Barta and Temple with polynomials for a linear potential in a ball

(a) A particle in the unit ball, with ψ = 0 on the boundary, has H = −∇² + V with V = −4r (ħ²/2m = 1). E₀ is its lowest energy with angular momentum ℓ = 1. Enclose E₀.
(b) As in (a), with V = −8r.
(c) As in (a), with V = −30r.

Bounds are rounded outwards (lower ones down, upper ones up), the second level without V is rounded down, and energy variances are rounded up. Gaps and percentages come from the rounded numbers as printed.

(a) Writing ψ = rYf(r), with Y a spherical harmonic, makes f a radial function in 5 dimensions, with ∇²f = f″ + 4f′/r and weight r⁴.

If f > 0 inside, Barta's inequality gives E₀ ≥ inf U, where U = Hf/f.

For f = (1 − r)(1 − r/2) = 1 − 3r/2 + r²/2, Hf = 6/r − 5 − 4r + 6r² − 2r³, and
  r(2 − r)(1 − r)(U − 91/6) = 12 − 121r/3 + 75r²/2 − 19r³/6 − 4r⁴ = (r − 2/3)²[(1 − r)(25/2 + 4r) + 207/16] + (361/144)(r − 10/19)² ≥ 0
so E₀ ≥ 91/6 > 15.166.

For f = (1 − r)(1 + 2r/3 − r²) = 1 − r/3 − 5r²/3 + r³, Hf = 4/(3r) + 50/3 − 22r + 4r²/3 + 20r³/3 − 4r⁴, and
  r(3 + 2r − 3r²)(U − 339/20) = 4 + 63r/20 − 459r²/10 + 857r³/20 + 12r⁴ = (r − 11/20)²(89/8 + 1121r/20 + 12r²) + (r − 3/4)² + (231/3200 − 541r/8000) ≥ 0
so E₀ ≥ 339/20 = 16.95.

Without V the second level of this sector is j² > 59, with j the second zero of the Bessel function of order 3/2. As
  V + 4 = 4 − 4r = 4(1 − r) ≥ 0
H's second level is E₁ ≥ 59 − 4 = 55 = ρ. If E₁ ≥ ρ, then (H − E₀)(H − ρ) ≥ 0, so a state of mean energy η < ρ and variance σ² gives Temple's bounds η − σ²/(ρ − η) ≤ E₀ ≤ η.

For f = 1 − 9r²/4 + 5r³/4, (H − 18)f = 9/2 − 53r/2 + 81r²/2 − 27r³/2 − 5r⁴. Averaging over the normalized measure, ⟨rⁿ⟩ = 5/(n + 5). Then
  ‖f‖² = ⟨1 − 9r²/2 + 5r³/2 + 81r⁴/16 − 45r⁵/8 + 25r⁶/16⟩ = 1 − 45/14 + 25/16 + 45/16 − 45/16 + 125/176 = 9/154
  (f, (H − 18)f) = ⟨9/2 − 53r/2 + 243r²/8 + 207r³/4 − 517r⁴/4 + 81r⁵ − 45r⁶/8 − 25r⁷/4⟩ = 9/2 − 265/12 + 1215/56 + 1035/32 − 2585/36 + 81/2 − 225/88 − 125/48 = −215/22176
  ‖(H − 18)f‖² = ⟨81/4 − 477r/2 + 4267r²/4 − 2268r³ + 9243r⁴/4 − 1657r⁵/2 − 891r⁶/4 + 135r⁷ + 25r⁸⟩ = 81/4 − 795/4 + 21335/28 − 2835/2 + 5135/4 − 1657/4 − 405/4 + 225/4 + 125/13 = 29/364
so η = 18 + (−215/22176)/(9/154) = 23113/1296 and σ² = (29/364)/(9/154) − (215/1296)² < 1.34. Thus E₀ ≥ 23113/1296 − 1.34/(55 − 23113/1296) > 17.798.

So 17.798 ≤ E₀ ≤ 17.835, a gap of 0.18% of the kinetic energy (20.2). Numerically (uncertified) E₀ ≈ 17.8142. On the same scale the lower bounds 15.166, 16.950 and 17.798 miss it by 13%, 4.3% and 0.080%, and the upper by 0.10%.

(b) For f = (1 − r)(1 − r/2) = 1 − 3r/2 + r²/2, Hf = 6/r − 5 − 8r + 12r² − 4r³, and
  r(2 − r)(1 − r)(U − 37/3) = 12 − 104r/3 + 21r² + 35r³/3 − 8r⁴ = (r − 2/3)²[(1 − r)(7 + 8r) + 18] + (8/9)(1 − r)² ≥ 0
so E₀ ≥ 37/3 > 12.3333.

For f = (1 − r)(1 + 2r/3 − r²) = 1 − r/3 − 5r²/3 + r³, Hf = 4/(3r) + 50/3 − 26r + 8r²/3 + 40r³/3 − 8r⁴, and
  r(3 + 2r − 3r²)(U − 29/2) = 4 + 21r/2 − 53r² + 55r³/2 + 24r⁴ = (r − 5/8)²(19/2 + 115r/2 + 24r²) + (37/128 − 11r/128) ≥ 0
so E₀ ≥ 29/2 = 14.5.

As
  V + 8 = 8 − 8r = 8(1 − r) ≥ 0
H's second level is E₁ ≥ 59 − 8 = 51 = ρ.

For f = 1 − 9r²/4 + 5r³/4, (H − 15)f = 15/2 − 61r/2 + 135r²/4 − 3r³/4 − 10r⁴. Averaging over the normalized measure, ⟨rⁿ⟩ = 5/(n + 5). Then
  ‖f‖² = ⟨1 − 9r²/2 + 5r³/2 + 81r⁴/16 − 45r⁵/8 + 25r⁶/16⟩ = 1 − 45/14 + 25/16 + 45/16 − 45/16 + 125/176 = 9/154
  (f, (H − 15)f) = ⟨15/2 − 61r/2 + 135r²/8 + 309r³/4 − 1985r⁴/16 + 351r⁵/8 + 345r⁶/16 − 25r⁷/2⟩ = 15/2 − 305/12 + 675/56 + 1545/32 − 9925/144 + 351/16 + 1725/176 − 125/24 = 551/22176
  ‖(H − 15)f‖² = ⟨225/4 − 915r/2 + 2873r²/2 − 2070r³ + 16557r⁴/16 + 4475r⁵/8 − 10791r⁶/16 + 15r⁷ + 100r⁸⟩ = 225/4 − 1525/4 + 14365/14 − 5175/4 + 27595/48 + 4475/16 − 4905/16 + 25/4 + 500/13 = 235/4368
so η = 15 + (551/22176)/(9/154) = 19991/1296 and σ² = (235/4368)/(9/154) − (551/1296)² < 0.74. Thus E₀ ≥ 19991/1296 − 0.74/(51 − 19991/1296) > 15.4043.

So 15.4043 ≤ E₀ ≤ 15.4252, a gap of 0.10% of the kinetic energy (20.2). Numerically (uncertified) E₀ ≈ 15.41826. On the same scale the lower bounds 12.3333, 14.5000 and 15.4043 miss it by 15%, 4.5% and 0.069%, and the upper by 0.034%.

(c) For f = (1 − r)(1 + r) = 1 − r², Hf = 10 − 30r + 30r³, and
  (1 − r)(1 + r)(U + 12/5) = 62/5 − 30r − 12r²/5 + 30r³ = (r − 3/5)²(30 + 30r) + (18/5)(r − 2/3)² ≥ 0
so E₀ ≥ −12/5 = −2.4.

For f = (1 − r)(1 + r − r²) = 1 − 2r² + r³, Hf = 20 − 48r + 60r³ − 30r⁴, and
  (1 − r)(1 + r − r²)(U + 4/5) = 104/5 − 48r − 8r²/5 + 304r³/5 − 30r⁴ = (r − 2/3)²[(1 − r)(46/5 + 30r) + 2/9] + (1352/45)(r − 29/39)² ≥ 0
so E₀ ≥ −4/5 = −0.8.

As
  V + 30 = 30 − 30r = 30(1 − r) ≥ 0
H's second level is E₁ ≥ 59 − 30 = 29 = ρ.

For f = 1 + r − 4r² + 2r³, (H − 2)f = −4/r + 38 − 68r − 22r² + 116r³ − 60r⁴. Averaging over the normalized measure, ⟨rⁿ⟩ = 5/(n + 5). Then
  ‖f‖² = ⟨1 + 2r − 7r² − 4r³ + 20r⁴ − 16r⁵ + 4r⁶⟩ = 1 + 5/3 − 5 − 5/2 + 100/9 − 8 + 20/11 = 19/198
  (f, (H − 2)f) = ⟨−4/r + 34 − 14r − 250r² + 442r³ + 8r⁴ − 568r⁵ + 472r⁶ − 120r⁷⟩ = −5 + 34 − 35/3 − 1250/7 + 1105/4 + 40/9 − 284 + 2360/11 − 50 = 5/2772
  ‖(H − 2)f‖² = ⟨16/r² − 304/r + 1988 − 4992r + 2024r² + 12288r³ − 19852r⁴ + 3056r⁵ + 16096r⁶ − 13920r⁷ + 3600r⁸⟩ = 80/3 − 380 + 1988 − 4160 + 10120/7 + 7680 − 99260/9 + 1528 + 80480/11 − 5800 + 18000/13 = 4244/9009
so η = 2 + (5/2772)/(19/198) = 537/266 and σ² = (4244/9009)/(19/198) − (5/266)² < 4.91. Thus E₀ ≥ 537/266 − 4.91/(29 − 537/266) > 1.836.

So 1.836 ≤ E₀ ≤ 2.019, a gap of 0.88% of the kinetic energy (20.7). Numerically (uncertified) E₀ ≈ 1.9062. On the same scale the lower bounds −2.400, −0.800 and 1.836 miss it by 21%, 13% and 0.34%, and the upper by 0.54%.